The monomer–dimer gas on a three-dimensional net with coordination 5 and 6

The infinite net has sites A, B and C in each cell (r₁,r₂,r₃). The bonds are A–A(0,0,1), A–B(−1,0,0), A–C, A–C(0,−1,−1), B–B(0,1,0), B–B(0,0,1), B–C, C–C(0,1,0) and their translates, where a bare letter means cell 0. Dimers cover bonds, no two sharing a site, with activity z = 2. Bound the pressure p = lim (ln Z)/N per site.

Bounds are rounded outwards (lower ones down, upper ones up), and the gaps between them come from the printed numbers.

By Heilmann–Lieb the matching polynomial's roots are real, with squares x ≤ 4(6 − 1) = 20. So p is the mean of g(x) = ½ ln(1 + 2x), whose derivatives alternate in sign. By Godsil, ⟨xᵏ⟩ counts closed walks of length 2k on the tree of self-avoiding paths.

From A or C, the paths of 1, 2, … steps number 5, 21, 92, 400, 1740, and the closed walks of 2, 4, … steps 5, 5² + 4×4 + 5 = 46, 5³ + 2×5×21 + 4×4² + 5² + 92 = 516, then 6424 and 85412.
From B, the paths of 1, 2, … steps number 6, 28, 124, 524, 2228, and the closed walks of 2, 4, … steps 6, 6² + 2×4 + 4×5 = 64, 6³ + 2×6×28 + 2×4² + 4×5² + 124 = 808, then 11060 and 158752.
With four rings of 4 bonds per cell, the mean first departs from that on the tree of all non-reversing paths at k = 4: 7980 − 8×4/3 = 23908/3.

For k = 0, 1, …, the moments mₖ = ⟨xᵏ⟩ begin 1, 16/3, 52, 1840/3, 23908/3, 329576/3, 1576120, 23270880. The means of (20 − x)xᵏ begin 44/3, 164/3, 1280/3, 12892/3, 49528, 1863160/3.

A Gauss, Radau or Lobatto rule replaces the spectrum by a few weighted nodes with the same moments up to order K, fixing none, one or both ends of x's range as nodes. The others are the roots of a polynomial that is orthogonal under the weight which vanishes at those ends. The rule integrates a Hermite interpolant of g, whose remainder has one sign, so rules with a node at 0 give lower bounds and the others upper bounds.
K = 1: Lobatto gives (11/15) g(0) + (4/15) g(20), so p ≥ 0.495.
   Gauss gives g(16/3), so p ≤ 1.229.
K = 2: Radau gives (53/117) g(0) + (64/117) g(39/4), so p ≥ 0.826.
   Radau gives (484/537) g(41/11) + (53/537) g(20) ≈ 0.9620 + 0.1833, so p ≤ 1.146.
K = 3: Lobatto gives (613/1600) g(0) + 0.5743 g(320/41) + (319/7500) g(20) ≈ 0 + 0.8069 + 0.0790, so p ≥ 0.885.
   Gauss, from the roots of 53x² − 756x + 1276, gives 0.6738 g(1.956) + 0.3262 g(12.31) ≈ 0.5362 + 0.5290, so p ≤ 1.066.
K = 4: Radau, from the roots of 319x² − 5968x + 21503, gives 0.2912 g(0) + 0.49906 g(4.8716) + 0.2097 g(13.84) ≈ 0 + 0.592 + 0.352, so p ≥ 0.944.
   Radau, from the roots of 1839x² − 22333x + 29743, gives 0.6014 g(1.523) + 0.3789 g(10.62) + 0.01965 g(20) ≈ 0.4203 + 0.5877 + 0.0365, so p ≤ 1.045.
K = 5: Lobatto, from the roots of 29743x² − 491626x + 1498991, gives 0.2602 g(0) + 0.4706 g(4.033) + 0.2598 g(12.50) + 0.009435 g(20) ≈ 0 + 0.5187 + 0.4232 + 0.0175, so p ≥ 0.959.
   Gauss, from the roots of 3757x³ − 87046x² + 492293x − 403464, gives 0.4854 g(0.9832) + 0.3719 g(7.374) + 0.1427 g(14.81) ≈ 0.264 + 0.513 + 0.244, so p ≤ 1.021.
K = 6: Radau, from the roots of 168110x³ − 4627583x² + 35734606x − 67438731, gives 0.21325 g(0) + 0.40131 g(2.798) + 0.28278 g(9.281) + 0.10266 g(15.45) ≈ 0 + 0.3785 + 0.4204 + 0.1777, so p ≥ 0.976.
   Radau, from the roots of 5849995x³ − 122867881x² + 612670592x − 423300567, gives 0.44472 g(0.8207) + 0.36736 g(6.3945) + 0.18337 g(13.79) + 0.0045496 g(20) ≈ 0.2160 + 0.4820 + 0.3074 + 0.0084, so p ≤ 1.014.

Gaps are relative to the last row's midpoint, p ≈ 0.995, and some odd K are skipped.
K | p ≥ | p ≤ | gap/p
6 | 0.976 | 1.014 | 3.8%
7 | 0.981 | 1.006 | 2.5%
8 | 0.987 | 1.003 | 1.6%
10 | 0.9916 | 0.9980 | 0.64%
12 | 0.9933 | 0.9961 | 0.28%
These rules and 12 exact moments took 4 s. The Mayer series begins 16/3 − 52 + 7360/9 − 47816/3 ≈ −15168, with growing terms. At K = 8, knowing only x ≤ 40 gives p ≤ 1.004, and having no ceiling p ≤ 1.006, which multiply the gap by 1.1 and 1.2.

The covered share of the sites is ρ = ⟨zx/(1 + zx)⟩. Its derivatives in x alternate too, and the rules without the top node are Padé approximants. These are the first few.
ρ ≤ 16z/(3 + 16z) ≤ 0.9143
ρ ≥ 64z/(12 + 117z) ≥ 0.5203
ρ ≤ (848z + 3828z²)/(159 + 2268z + 3828z²) ≤ 0.8502
ρ ≥ (5104z + 45724z²)/(957 + 17904z + 64509z²) ≥ 0.6550
ρ ≤ (60112z + 806644z² + 1210392z³)/(11271 + 261138z + 1476879z² + 1210392z³) ≤ 0.8081
K = 12 gives 0.749 ≤ ρ ≤ 0.762. The Bethe approximation, which ignores rings, gives p ≈ 0.9935, and that is not excluded by the bounds.